The saturation field of a spin-½ Heisenberg strip with three sites, two pentagons and two hexagons per cell

Each cell n ∈ ℤ has spins aₙ, bₙ and cₙ of length ½ (ħ = 1), and

H = H₀ − h Sᶻ_total, with H₀ = Σₙ [aₙ·cₙ + aₙ·bₙ₊₁ + bₙ·cₙ₊₁ + bₙ·bₙ₊₁ + cₙ·aₙ₊₂].

Bracket h_sat, the least h at which the polarized state is a ground state.

Upper bounds are rounded up.

The polarized state has ⟨H₀⟩ = 1.25 per cell. A magnon (one spin lowered by a step) of momentum k costs an eigenvalue of h + T, where the Hermitian matrix T has

T_aa = −1.5, T_bb = −2 + cos k, T_cc = −1.5, T_ab = 0.5 e^(ik), T_ac = 0.5 (1 + e^(−2ik)), T_bc = 0.5 e^(ik).

With u = cos k, det(h + T) = h³ + uh² − 5h² − u²h − 3uh + 7.75h + 2u⁴ − u³ + 0.5u² + 2.25u − 3.75. This is h(h − 1.5)(h − 2.5) at k = 0 and (h − 2.5)(h² − 3.5h + 1) at k = π. Over all k, the largest root in h occurs at k ≈ 0.847π. Below it a magnon lowers the energy, so h_sat ≥ h₁ ≈ 3.24705.

For each spin let ν = ½ − Sᶻ and β = S⁺. Then, summing the quadratic form over sites, H = const + β†(h + T)β + V, with

V = Σₙ [ν(aₙ)ν(cₙ) + ν(aₙ)ν(bₙ₊₁) + ν(bₙ)ν(cₙ₊₁) + ν(bₙ)ν(bₙ₊₁) + ν(cₙ)ν(aₙ₊₂)].

Every part is nonnegative at h₁, so h_sat = h₁ exactly.

For comparison, H is the sum of the translates of

K = (1/2) (a₁·c₁ + a₂·c₂) + a₁·b₂ + b₁·c₂ + b₁·b₂ + c₁·a₃ − h[(1/3) (aᶻ₁ + aᶻ₂ + aᶻ₃) + (1/2) (bᶻ₁ + bᶻ₂ + cᶻ₁ + cᶻ₂)],

whose polarized state lies below all its states with 1, 2, 3 and 4 magnons beyond h ≈ 3.8304, 3.294, 2.872 and 2.309 respectively (no larger number needs more than the highest of these), so h_sat ≤ 3.831. Adding to K the best terms that cancel between translates gives 3.24706.

With coupling g on cₙ·aₙ₊₂, the cluster a₁…c₃ confirms each h₁ as h_sat to 0.00001:

g | h₁ | reached at
−1 | (7 + √33)/4 ≈ 3.1861 | k = π
0.25 | (7 + √33)/4 ≈ 3.1861 | k = π
0.5 | (7 + √33)/4 ≈ 3.1861 | k = π
1.5 | 3.4245 | k ≈ 0.823π
2 | 3.7072 | k ≈ 0.828π
3 | 4.5211 | k ≈ 0.885π